Bounds on the lowest ²A₁ and ⁴E levels of LiH₄⁴⁺ (trigonal bipyramid, R = 2.5 bohr)

Three electrons move in the continuum around fixed nuclei: Li and H(1) are the poles of a trigonal bipyramid with every edge R, and H(2), H(3) and H(4) go round its equator, where R = 2.5. In atomic units Ĥ = h₁ + h₂ + h₃ + 1/r₁₂ + 1/r₁₃ + 1/r₂₃, with h = −∇²/2 − 3/r_Li − 1/r_H(1) − 1/r_H(2) − 1/r_H(3) − 1/r_H(4). Energies omit the nuclear repulsion, 6·1/2.5 + 3·3/2.5 + 3/4.082 ≈ 6.735. The point group is C3v, with Li at (0, 0, 1.46), H(1) at (0, 0, −2.62) and H(2) at (1.44, 0, −0.58) and the others placed by symmetry. In each of the sectors ²A₁ (totally symmetric) and ⁴E (transforming like x), the levels are E₀ ≤ E₁ ≤ …, with each multiplet counted once. Enclose E₀.

Bounds are rounded outwards (lower ones and ρ down, upper ones up). Percentage gaps come from the printed numbers.

The simplest bound unites the centres. With the hydrogen-like g_A = −∇²/2 − 7/r_A, h = (3/7)g_Li + (1/7)g_H(1) + (1/7)g_H(2) + (1/7)g_H(3) + (1/7)g_H(4), so dropping the repulsion and filling each g's shells gives at least −55.125 for doublets (1s² 2s) and −36.75 for quartets (1s 2s 2p). The states of h below −1.24 are counted by the eigenvalues above 1 of its Birman–Schwinger kernel. Expanding that in 1925 Sturmians, with a bound on the rest, shows that eigenvalue number 25 is at most 0.984, so there are only 24: 9×a₁ + 7×e + a₂. Gaussian orbitals |i⟩ approximate those, and 4×a₁ + 2×e more allow for correlation. Bounds on their residuals prove h ≥ Σ eᵢ|i⟩⟨i| − 1.24(1 − P), where P projects on all 32. These are the main ones used below, with their radius about the centre of charge, their mean inverse distance from each kind of centre (which shows where they sit) and their e:

orbital | √⟨r²⟩ | ⟨1/r_Li⟩ | ⟨1/r_H(1)⟩ | ⟨1/r_H(2)⟩ | e
1a₁ | 1.54 | 2.99 | 0.25 | 0.40 | −5.953
2a₁ | 1.49 | 0.59 | 0.42 | 0.67 | −3.285
1e | 1.84 | 0.57 | 0.33 | 0.60 | −2.756
3a₁ | 2.23 | 0.51 | 0.82 | 0.48 | −2.503
2e | 2.2 | 0.66 | 0.32 | 0.52 | −2.259
4a₁ | 2.6 | 0.79 | 0.22 | 0.34 | −2.255
5a₁ | 2.5 | 0.54 | 0.78 | 0.49 | −1.970
3e | 2.5 | 0.40 | 0.33 | 0.46 | −1.864
1a₂ | 3.3 | 0.31 | 0.26 | 0.35 | −1.287

Without repulsion a configuration has its bare energy, the sum of its e. Bazley's projection restores part of the repulsion: by Cauchy–Schwarz, 1/r₁₂ is at least the operator that is (Q r₁₂ Q)⁻¹ on a set Q of orbital pairs and 0 elsewhere. One use of it is to split Ĥ into pairs, as half the sum of hᵢ + hⱼ + 2/rᵢⱼ. Each term is then above −8.325 (³A₁) as a triplet and −8.973 (¹A₁) as a singlet. That gives (3/4)(−8.325 − 8.973) ≥ −12.974 for doublets, which have on average 3/2 pairs of each kind, and (3/2)(−8.325) ≥ −12.488 for quartets, whose three pairs are all triplets. With the three projected repulsions kept together, a state with an electron outside P is only known to lie above the other two electrons' bound plus that electron's −1.24. That is a ceiling on the bounds, at −10.344 − 1.24 = −11.584 for doublets and −8.755 − 1.24 = −9.995 for quartets. With all pairs in Q, the sectors with the lowest bounds are:

sector | lowest configuration | bare | configurations | E₀ ≥
²A₁ | (1a₁)² 2a₁ | −5.953 − 5.953 − 3.285 = −15.191 | 2115 | −12.704
²E | (1a₁)² 1e | −5.953 − 5.953 − 2.756 = −14.662 | 3627 | −12.198
²A₂ | (1a₁)² 1a₂ | −5.953 − 5.953 − 1.287 = −13.193 | 1543 | ceiling
⁴E | 1a₁ 2a₁ 1e | −5.953 − 3.285 − 2.756 = −11.994 | 1647 | −10.622
⁴A₁ | 1a₁ 2a₁ 3a₁ | −5.953 − 3.285 − 2.503 = −11.741 | 883 | −10.475
⁴A₂ | 1a₁ (1e)² | −5.953 − 2.756 − 2.756 = −11.465 | 783 | −10.107

The next bare energies in ²A₁ are (1a₁)² 3a₁ at −14.409, (1a₁)² 4a₁ at −14.161 and (1a₁)² 5a₁ at −13.876. The next bare energies in ⁴E are 1a₁ 2a₁ 2e at −11.497, 1a₁ 1e 3a₁ at −11.212 and 1a₁ 2a₁ 3e at −11.102. With Q limited to pairs of the lowest orbitals (26 s in all), the ceiling and the first two levels' bounds are:

orbitals | ²A₁ ceiling | E₀ ≥ | E₁ ≥ | ⁴E ceiling | E₀ ≥ | E₁ ≥
2 | −11.770 | −13.034 | −12.901 | −10.026 | −11.543 | −11.214
4 | −11.769 | −13.033 | −12.899 | −10.026 | −11.046 | −10.753
5 | −11.760 | −12.899 | −12.776 | −10.013 | −11.033 | −10.675
8 | −11.740 | −12.877 | −12.471 | −10.010 | −10.661 | −10.635
12 | −11.723 | −12.852 | −12.256 | −10.003 | −10.645 | −10.331
19 | −11.719 | −12.847 | −12.247 | −10.002 | −10.637 | −10.102
24 | −11.714 | −12.842 | −12.242 | −10.001 | −10.634 | −10.099
28 | −11.694 | −12.818 | −12.219 | −9.999 | −10.630 | −10.095
32 | −11.584 | −12.704 | −12.105 | −9.995 | −10.622 | −10.075

For a normalized ψ of K symmetrized correlated Gaussians, λ = ⟨Ĥ⟩ is an upper bound and r = (Ĥ − λ)ψ is the residual. If λ < ρ ≤ E₁, then (Ĥ − E₀)(Ĥ − ρ) ≥ 0, which gives Temple's E₀ ≥ λ − ‖r‖²/(ρ − λ). Even with half its kinetic energy, h is certified to stay above −12.8. So with T the electrons' kinetic energy and any s > 0, Ĥ + c ≥ (T + s)/2 for c = 38.4 + s/2. Dividing the product by Ĥ + c discounts the residual's short wavelengths, and gives the weighted bound E₀ ≥ λ − μ(ρ + c)/(ρ − λ) for a certified μ ≥ 2⟨r|(T + s)⁻¹|r⟩. Both norms are rounded up far enough to cover the rounding of λ.

²A₁ has ρ = −12.105, s = 10 and c = 43.4:

K | λ | ‖r‖² | μ | Temple's bound | weighted bound | seconds
2 | −12.281 | 36.4 | 0.388 | −219.1 | −81.273 | 0.2
4 | −12.432 | 25.8 | 0.163 | −91.4 | −28.032 | 0.4
8 | −12.498 | 19.3 | 0.0582 | −61.7 | −17.133 | 1.1
16 | −12.527 | 9.29 | 0.0223 | −34.6 | −14.181 | 4.6
32 | −12.538 | 6.62 | 0.00737 | −27.9 | −13.071 | 17
64 | −12.541 | 3.83 | 0.00191 | −21.33 | −12.679 | 59
128 | −12.5421 | 1.62 | 0.000465 | −16.25 | −12.5754 | 180

In the last row ρ − λ = 0.4371, so the weighted bound subtracts 0.000465·31.295/0.4371 ≤ 0.0333.

⁴E has ρ = −10.075, s = 10 and c = 43.4:

K | λ | ‖r‖² | μ | Temple's bound | weighted bound | seconds
2 | −10.341 | 24.4 | 0.327 | −102.1 | −51.309 | 0.2
4 | −10.502 | 17.3 | 0.105 | −51.1 | −18.697 | 0.5
8 | −10.550 | 10.9 | 0.0395 | −33.5 | −13.322 | 1.4
16 | −10.580 | 8.03 | 0.0234 | −26.5 | −12.125 | 4.7
32 | −10.591 | 5.41 | 0.0106 | −21.1 | −11.276 | 14
64 | −10.597 | 2.84 | 0.00323 | −16.04 | −10.804 | 50
128 | −10.5986 | 1.64 | 0.00111 | −13.74 | −10.6693 | 180

In the last row ρ − λ = 0.5236, so the weighted bound subtracts 0.00111·33.325/0.5236 ≤ 0.0707.

Here are the lower bounds together. In brackets is each one's gap to the best upper bound, relative to the ionization energy (the ion's ground energy, from a separate trial function, less this level's upper bound: −10.192 + 12.542 = 2.350 for ²A₁) and the mean electron repulsion (1.282 for ⁴E).

method | ²A₁ | ⁴E
united centres | −55.125 (1812%) | −36.75 (2040%)
bare | −15.191 (113%) | −11.994 (109%)
pairs | −12.974 (18%) | −12.488 (147%)
Bazley, 32 orbitals | −12.704 (6.9%) | −10.622 (1.8%)
Temple | −16.25 (158%) | −13.74 (245%)
weighted | −12.5754 (1.4%) | −10.6693 (5.5%)
E₀ ∈ | [−12.5754, −12.5421] | [−10.622, −10.5986]

⁴E − ²A₁ is in [1.9201, 1.9768], and the first row whose bound on ⁴E proves that order is "bare". Adding at least 6.734 for the centres puts ²A₁ above −5.842, at least 1.880 above separated ground-state Li⁺ + H + H⁺ + H⁺ + H⁺ (at most −(3 − 5/16)² − 1/2 ≤ −7.722, by a screened 1s² trial function). Adding at least 6.734 for the centres puts ⁴E above −3.888, at least 1.612 above separated ground-state Li²⁺ + H + H + H⁺ + H⁺ (−9/2 − 1/2 − 1/2 = −5.5). The lowest doublet is ²A₁, as the same methods give ²E ≥ −12.198 and at least −11.584 in every other sector. The lowest quartet is ⁴E, as the same methods give ⁴A₁ ≥ −10.475 and ⁴A₂ ≥ −10.107. The last trial functions have these means, which are not bounds (Σ runs over the electrons or their pairs, and equivalent centres are averaged):

state | kinetic energy | r₁₂ | Σ1/rᵢⱼ | Σ1/r_Li | Σ1/r_H(1) | Σ1/r_H(2)
²A₁ | 7.891 | 2.13 | 2.378 | 5.783 | 1.057 | 1.468
⁴E | 6.078 | 2.64 | 1.282 | 3.912 | 1.093 | 1.710